Rydberg blockade on a king's graph with vacancies (20 atoms), at detuning Δ = 0

20 atoms sit on a square grid of spacing 1 (dots are empty):
  1  2  .  3  4
  5  6  7  8  9
 10 11  . 12  .
  . 13 14 15 16
 17 18 19 20  .
A radius of 1.6 blockades 46 pairs. No such pair may be doubly excited. In units of half the Rabi frequency, H = −Σ σˣᵢ − Δk on the allowed configurations, where k counts excited atoms and Δ = 0. Bound the lowest energy E₀.

Bounds, including those on Hψ/ψ, ⟨k⟩ and the cliques' levels, are rounded outwards (lower ones down, upper ones up). Widths come from the printed bounds.

Keeping the blockade only inside the cliques {1,2,5,6}, {3,4,8,9}, {7}, {10,11}, {12,16}, {13,17,18}, {14,15,19,20} enlarges the space, which can only lower the energy. Each clique is then a superatom whose drive grows as √size, with lowest level −√4 = −2, −√3 > −1.733, −√2 > −1.415 and −√1 = −1, so E₀ ≥ −3×2 − 1.733 − 2×1.415 − 1 = −11.563.

Off-diagonal elements are ≤ 0, so E₀ ≥ min Hψ/ψ for any ψ > 0 (Barta). The N(k) configurations with k excitations leave at most F(k) atoms free to be excited. Take ψ = 0.59ᵏ. Then Hψ/ψ (last column) is lowest for an excited set that leaves the most free:
k | N | such a set | its free atoms | F | −k/0.59 − 0.59F ≥
0 | 1 | {} | {1…20} | 20 | −11.8
1 | 20 | {17} | {1…12,14,15,16,19,20} | 17 | −11.73
2 | 144 | {1,10} | {3,4,7,8,9,12,14…20} | 13 | −11.06
3 | 463 | {1,10,17} | {3,4,7,8,9,12,14,15,16,19,20} | 11 | −11.58
4 | 668 | {1,4,7,10} | {14…20} | 7 | −10.91
5 | 388 | {1,4,7,10,17} | {14,15,16,19,20} | 5 | −11.43
6 | 82 | {1,4,7,10,16,17} | {14,19} | 2 | −11.35
7 | 4 | {1,4,7,10,14,16,17} | {} | 0 | −11.87
So this ψ gives E₀ ≥ −11.87. From above, ψ = 0.5ᵏ weights the rows by N×0.25ᵏ ≈ 1, 5, 9, 7.23, 2.61, 0.379, 0.0200, 0.000244. The unrounded weights give ⟨k⟩ ≥ 2.264, so E₀ ≤ −(2/0.5)⟨k⟩ ≤ −9.05.

Now let ψ be any function of k. Barta gives E₀ ≥ −11.29 if every ratio r(k) = ψ(k+1)/ψ(k) has F(k)r(k) ≤ 11.29 − k/r(k−1). Rounding each down:
  r(0) = 11.29/20 → 0.564
  r(1) = (11.29 − 1/0.564)/17 → 0.559
  r(2) = (11.29 − 2/0.559)/13 → 0.593
  r(3) = (11.29 − 3/0.593)/11 → 0.566
  r(4) = (11.29 − 4/0.566)/7 → 0.603
  r(5) = (11.29 − 5/0.603)/5 → 0.599
  r(6) = (11.29 − 6/0.599)/2 → 0.636
and finally 11.29 − 7/0.636 ≈ 0.28 ≥ 0. This is a tridiagonal eigenproblem with squared off-diagonals (k+1)F(k) = 20, 34, 39, 44, 35, 30, 14. Rayleigh's upper bound replaces F(k) by its mean (k+1)N(k+1)/N(k), giving 20, 2²×144/20 ≈ 28.8, 3²×463/144 ≈ 28.9, 4²×668/463 ≈ 23.1, 5²×388/668 ≈ 14.5, 6²×82/388 ≈ 7.61, 7²×4/82 ≈ 2.39.

Barta's and Rayleigh's bounds, each optimized separately, with parameters counted after symmetry and widths relative to the 9.3153 that driving provably gains:
  ψ(k), from the two tridiagonal eigenvalues (7 parameters): [−11.2847, −9.0776], 24%
  a factor per excited atom (20 parameters, 0.1 s): [−10.8490, −9.2732], 17%
  × a function of k (26 parameters, 0.1 s): [−10.3226, −9.2816], 11%
  × a factor per free atom (42 parameters, 0.9 s): [−9.4878, −9.3129], 1.9%
  × pair factors at distance 2 in the blockade graph (87 parameters, 3 s): [−9.4172, −9.3136], 1.1%
  eigenvector (all 1770 configurations): [−9.3154, −9.3153]

Eigenvectors also give E₀ ≥ −8.7097 at Δ = −0.25 and −9.9893 at 0.25. By concavity in Δ, the ground state's ⟨k⟩ lies between 4(9.3153 − 8.7097) = 2.4224 and 4(9.9893 − 9.3153) = 2.696.